Weighted cluster bounds for the mass-imbalanced Hubbard model on a chain with four-rings, hexagons and five sites per cell at n = 1

Spin-½ electrons move on an infinite one-dimensional lattice with sites A, B, C, D and E in each cell. Each cell's bonds, with the far end's cell offset in brackets, are of three types:
  α: A–B, A–D, B–C, C–D
  β: B–E, D–E
  γ: A–C(1), C–A(1)
Coordination numbers are 4 for A and C, 3 for B and D, and 2 for E.

  H = Σ_bonds [−t↑ T↑_ij − t↓ T↓_ij] + Σ_sites (U/2) q_i²,

with T↑_ij = c†_i↑ c_j↑ + h.c., T↓_ij = c†_i↓ c_j↓ + h.c. and q_i = n_i − 1. Here t↑ = 1, t↓ = 0.6 and U = 4. There is n = 1 electron per site, with any magnetization, and e is the ground-state energy per site. How well do clusters of 2 to 8 sites bound e from below?

Bounds are rounded outwards (lower ones down, upper ones up), and levels are rounded down unless marked “about”. Unless stated otherwise, gaps and percentages come from the printed numbers.

Single bonds. Sharing each site's terms equally among its bonds writes H as a sum of two-site operators h.
  α, 4 per cell (1 = A, 2 = B): h = −T↑_12 − 0.6 T↓_12 + 0.5 q_1² + (2/3) q_2². With N = 0 to 4 electrons the lowest levels are 7/6, 7/12 − (1/12)√145 ≥ −0.4202, −1.1197, 7/12 − (1/12)√145 ≥ −0.4202 and 7/6.
  β, 2 per cell (1 = B, 2 = E): h = −T↑_12 − 0.6 T↓_12 + (2/3) q_1² + q_2². The levels are 5/3, 5/6 − (1/6)√37 ≥ −0.1805, 5/6 − (1/30)√2929 ≥ −0.9707, 5/6 − (1/6)√37 ≥ −0.1805 and 5/3.
  γ, 2 per cell (1 = A, 2 = C): h = −T↑_12 − 0.6 T↓_12 + 0.5(q_1² + q_2²). The levels are 1, −0.5, 0.5 − 0.1√281 ≥ −1.1764, −0.5 and 1.
The minima add, so e ≥ [4 × (−1.1197) + 2 × (−0.9707) + 2 × (−1.1764)]/5 = −1.7546.

Upper bounds come from trial states. Uncorrelated sites, filled at random so as to minimize just the on-site terms, have energy 0. A Hartree–Fock state in a doubled cell (local spins up to 0.44, hardly any net spin, densities that differ by up to 0.10 on equivalent sites) gives e ≤ −0.4557. Matrix-product states of bond dimension 16, 40 and 100 give e ≤ −0.4540, −0.4932 and −0.5023. A gap is the distance from a lower bound to −0.5023, relative to the energy 0.5023 gained over the uncorrelated sites.

Anderson's clusters. Averaging a ground state over the lattice's symmetries keeps its energy and gives equivalent terms equal means. The equivalent sites are A ~ C and B ~ D. So if a cluster operator h has the same total coefficient, for each type of term, as one cell of H − μ Σ q_i, then 5e = ⟨h⟩, which is at least the lowest level λ of h over all sectors of particle number and Sᶻ. Each bound has its own best μ, and a cluster's means refer to a mixture of the lowest states of h with the right density. Several clusters (I, II, …) may share h, and then their λ add. In equal sharing, each of them counts once for every symmetric copy that it has per cell. The table gives the lower bound on e when each total is shared equally, and when the shares are optimized. Sites are named by position, so B1 is site B of cell 1.
row | sites | shape | bonds | largest sector | equal weights | optimized | gap | seconds
(a) | A0 B0 E0; A0 B0 C1 | path; path | 1α 1β; 1α 1γ | 9 | −1.1697 | −1.0773 | 114% | 0.1
(b) | A0 B0 E0 C1 | path | 1α 1β 1γ | 36 | −1.0803 | −1.0325 | 106% | <0.1
(c) | A0 B0 D0 E0 C1 | 4-ring, one dangling site | 2α 2β 1γ | 100 | −0.7976 | −0.7658 | 52% | 0.1
(d) | A0 B0 C0 D0 E0 A1 | three 4-rings, one dangling site | 4α 2β 1γ | 400 | −0.8009 | −0.7108 | 42% | 0.6
(e) | A0 B0 C0 D0 E0 A1 C1 | three 4-rings, two dangling sites | 4α 2β 2γ | 1225 | −0.6998 | −0.6858 | 37% | 2
(f) | A0 A1 B1 C1 D1 E1 A2 | three 4-rings, two dangling sites | 4α 2β 2γ | 1225 | −0.6608 | −0.5772 | 15% | 3
(g) | A0 B0 C0 D0 E0 A1 B1 C1 | three 4-rings, two 6-rings | 6α 2β 2γ | 4900 | −0.7199 | −0.6796 | 35% | 10
(h) | A0 C0 A1 B1 C1 D1 E1 A2 | three 4-rings, three dangling sites | 4α 2β 3γ | 4900 | −0.6372 | −0.5694 | 13% | 13
With equal weights (d) and (g) each lose to some smaller cluster. Optimized, (f) with 7 sites beats every equal-weight row. At equal size, optimized (h) beats (g) despite having fewer bonds.

Number the sites as listed, from 1. Row (a) has bonds α 12, β 23 in I and α 12, γ 13 in II. Its optimized weights, at μ = 0, round to
  h on I = −0.93 T↓_12 − 1.2 T↓_23 − 1.66 T↑_12 − 2 T↑_23 − 0.33 q_1² + 3.28 q_2² + 2 q_3².
  h on II = −1.47 T↓_12 − 1.2 T↓_13 − 2.34 T↑_12 − 2 T↑_13 + 4.56 q_1² − 0.23 q_3² + 0.72 q_2².
With 0, 1, 2, … electrons the lowest levels are about 4.95, −0.14, −2.350, −2.354, −2.350, −0.14, 4.95 on I; 5.05, −1.14, −3.034, −3.033, −3.034, −1.14, 5.05 on II. The proved minima give e ≥ [−2.3540 − 3.0345]/5 = −1.0777. A separate certificate, not shown, has less rounded coefficients, and its own minima over all particle numbers give −1.0773.

Row (c) has bonds α 12 13, β 24 34, γ 15. Its optimized weights, at μ = 0, round to
  h = −2.4(T↓_12 + T↓_13)/2 − 1.2(T↓_24 + T↓_34)/2 − 1.2 T↓_15 − 4(T↑_12 + T↑_13)/2 − 2(T↑_24 + T↑_34)/2 − 2 T↑_15 + 4.23 q_1² − 0.23 q_5² + 4(q_2² + q_3²)/2 + 2 q_4².
The levels are about 10.00, 3.31, −0.11, −2.11, −3.48, −3.829, −3.48, −2.11, −0.11, 3.31, 10.00. The proved minimum gives e ≥ −3.8288/5 ≥ −0.7658.

Row (d) has bonds α 12 14 23 34, β 25 45, γ 36. Its optimized weights, at μ = 0, round to
  h = −0.58(T↓_12 + T↓_14)/2 − 1.82(T↓_23 + T↓_34)/2 − 1.2(T↓_25 + T↓_45)/2 − 1.2 T↓_36 − 0.93(T↑_12 + T↑_14)/2 − 3.07(T↑_23 + T↑_34)/2 − 2(T↑_25 + T↑_45)/2 − 2 T↑_36 − 0.13 q_1² + 3.53 q_3² + 0.6 q_6² + 4(q_2² + q_4²)/2 + 2 q_5².
The levels are about 10.00, 4.22, 0.98, −1.23, −2.59, −3.554, −3.554, −3.554, −2.59, −1.23, 0.98, 4.22, 10.00. The proved minimum gives e ≥ −3.5539/5 ≥ −0.7108.

Row (f) has bonds α 23 25 34 45, β 36 56, γ 14 47. In its certificate, at μ = 0, h is the sum over rows of the coefficient times the average of the operators.
operators | equal share | mean at equal shares (uncertified) | optimized coefficient, rounded
T↑_ij on α bonds, total −4:
  T↑_23, T↑_25 | 1/2 | 0.42 | −1.03
  T↑_34, T↑_45 | 1/2 | 0.25 | −2.97
T↓_ij on α bonds, total −2.4:
  T↓_23, T↓_25 | 1/2 | 0.41 | −0.61
  T↓_34, T↓_45 | 1/2 | 0.23 | −1.79
q_i² on A and C, total 4:
  q_1², q_7² | 1/2 | 0.18 | 0.34
  q_2² | 1/4 | 0.17 | −0.13
  q_4² | 1/4 | 0.33 | 3.79
The terms that leave no choice add −2(T↑_36 + T↑_56)/2 − 1.2(T↓_36 + T↓_56)/2 − 2(T↑_14 + T↑_47)/2 − 1.2(T↓_14 + T↓_47)/2 + 4(q_3² + q_5²)/2 + 2 q_6².
The levels are about 10.00, 4.37, 1.15, −0.84, −2.21, −2.75, −2.872, −2.886, −2.872, −2.75, −2.21, −0.84, 1.15, 4.37, 10.00. The proved minimum gives e ≥ −2.8859/5 ≥ −0.5772. Equal weights let ⟨T↓_23⟩ exceed ⟨T↓_34⟩ by 0.18, and the optimum brings both to about 0.33.

Reweighting (f) gains 0.0836, or 53% of its gap at equal weights. By the unrounded bounds of separate runs, reweighting only q_i² gives 47% of that gain, only T↑_ij gives 12%, only T↓_ij gives 9% and only q_i gives under 1%. Reweighting all but q_i² gives 16%, all but T↑_ij gives 71%, all but T↓_ij gives 83% and all but q_i gives over 99%.

The gap 0.0749 of (f) splits among the terms of H by the difference of their uncertified means:
term | coefficient per site | mean in the bound | in the best trial state | part of the gap
T↑_ij on α bonds | −0.8 | 0.339 | 0.304 | 0.028
T↓_ij on α bonds | −0.48 | 0.332 | 0.285 | 0.023
T↑_ij on β bonds | −0.4 | 0.342 | 0.356 | −0.006
T↓_ij on β bonds | −0.24 | 0.321 | 0.331 | −0.002
T↑_ij on γ bonds | −0.4 | 0.472 | 0.364 | 0.043
T↓_ij on γ bonds | −0.24 | 0.464 | 0.339 | 0.030
q_i² on A and C | 0.8 | 0.240 | 0.206 | −0.027
q_i² on B and D | 0.8 | 0.165 | 0.146 | −0.015
q_i² on E | 0.4 | 0.110 | 0.112 | 0.001

Result: −0.5694 ≤ e ≤ −0.5023, a gap of 13%. The lower bound comes from row (h), by a separate certificate that is not shown. The best mean-field energy found, −0.4557, is too high by 0.0466 to 0.1137.